A particle in a heptomino with one partition

· A · ·
· B C ·
D E F G

A to G are unit squares. A wall of zero thickness stands between C and F. Bound the lowest eigenvalue λ of the continuum −∇² in the lettered region, with ψ = 0 on its walls. Where is the coarse lower bound's slack?

Bounds are rounded outwards (lower ones down, upper ones up). Gaps come from the printed bounds.

Enlarging the region lowers λ, so the enclosing 4×3 box gives λ ≥ π²(1/16 + 1/9) ≥ 1.713. Rounding it into a disc of the same area 7 also lowers it (Faber–Krahn), so λ ≥ 2.4048²π/7 ≥ 2.595. Along a wall-to-wall chord of length ℓ, the kinetic energy is at least π²/ℓ² per unit probability. Summed over the axis-parallel chords through a point, 1/ℓ² is 1/16 + 1/9 = 25/144 in E; 1/9 + 1/4 = 13/36 in B; 1/16 + 1 = 17/16 in D, F and G; 1/9 + 1 = 10/9 in A; 1/4 + 1 = 5/4 in C. So λ ≥ 25π²/144 ≥ 1.713.

The inscribed 4×1 rectangle DEFG gives λ ≤ 17π²/16 ≤ 10.49. A better trial state mixes the normalized ground states of three rectangles, each extended by zero: u₁ on DEFG (4×1, level 10.49), u₂ on ABE (1×3, level 10.97) and u₃ on BC (2×1, level 12.34). Where they overlap, (∫uᵢuⱼ, ∫∇uᵢ·∇uⱼ) is (0.207, 0.356) for u₁u₂; (0.429, 1.54) for u₂u₃. These are rounded to the safe side, and ψ = 4u₁ + 5u₂ + 3u₃ has ∫ψ² ≥ 71.15 and ∫|∇ψ|² ≤ 613.59, so λ ≤ 8.624.

Hersch's method gives each shared edge its own number p, and adds p∫ψ² over that edge to the energy on one side and −p∫ψ² on the other, which changes nothing in total. Each square then separates into intervals with these Robin coefficients at their ends (∞ at walls), and λ is at least the lowest square's level. The table gives each interval's two coefficients and its ground state, with rounded constants and coordinates measured within the square, and adds up the exact levels, each rounded down.

square | x ends: ground state | y ends: ground state | level ≥
A | (∞, ∞): sin(πx) | (−2, ∞): sinh(1.92(1−y)) | 9.86 − 3.67 = 6.19
B | (∞, 2): sin(2.29x) | (−0.3, 2): sin(0.831(1−y) + 0.39) | 5.23 + 0.68 = 5.91
C | (−2, ∞): sinh(1.92(1−x)) | (∞, ∞): sin(πy) | −3.67 + 9.86 = 6.19
D | (∞, −2): sinh(1.92x) | (∞, ∞): sin(πy) | −3.67 + 9.86 = 6.19
E | (2, 1.9): cos(1.70x − 0.86) | (∞, 0.3): sin(1.74y) | 2.90 + 3.03 = 5.93
F | (−1.9, 2): sinh(1.90(1−x) + 1.8) | (∞, ∞): sin(πy) | −3.61 + 9.86 = 6.25
G | (−2, ∞): sinh(1.92(1−x)) | (∞, ∞): sin(πy) | −3.67 + 9.86 = 6.19

Hence λ ≥ 5.91, set by B. Subdividing tightens this. Each row below uses the optimal p on its grid for the lower bound, and Rayleigh–Ritz with piecewise biquadratic functions for the upper one. Graded parts grow as 1:3:5:… from both ends.

parts per side | numbers p | functions | lower | upper | gap/upper | time
1 | 6 | 13 | 5.99 | 7.39 | 19% | 9 ms
2 equal | 40 | 81 | 6.19 | 7.19 | 14% | 20 ms
4 equal | 192 | 385 | 6.51 | 7.06 | 7.8% | 30 ms
8 equal | 832 | 1665 | 6.72 | 7.01 | 4.1% | 0.1 s
8 graded | 832 | 1665 | 6.84 | 6.97 | 1.9% | 0.1 s
16 graded | 3456 | 6913 | 6.919 | 6.957 | 0.55% | 0.5 s

The certificate's 5.91 closes 76% of the gap between Faber–Krahn's 2.595 and the upper bound 6.957.

With undivided squares, the best p makes all 7 levels equal, and their Lagrange multipliers act as probabilities. On the best trial state the 7 inequalities have a total slack of 6.957 − 5.99 ≈ 0.97. The shares, uncertified, are:

square | multiplier | trial probability | slack
B | 40.5% | 41.6% | 39.1%
E | 38.7% | 39.5% | 41.1%
C | 8.3% | 6.7% | 7.1%
F | 5.3% | 5.4% | 7.6%
D | 4.6% | 3.6% | 3.2%
A | 2.5% | 3.0% | 1.9%
G | 0.1% | 0.2% | <0.1%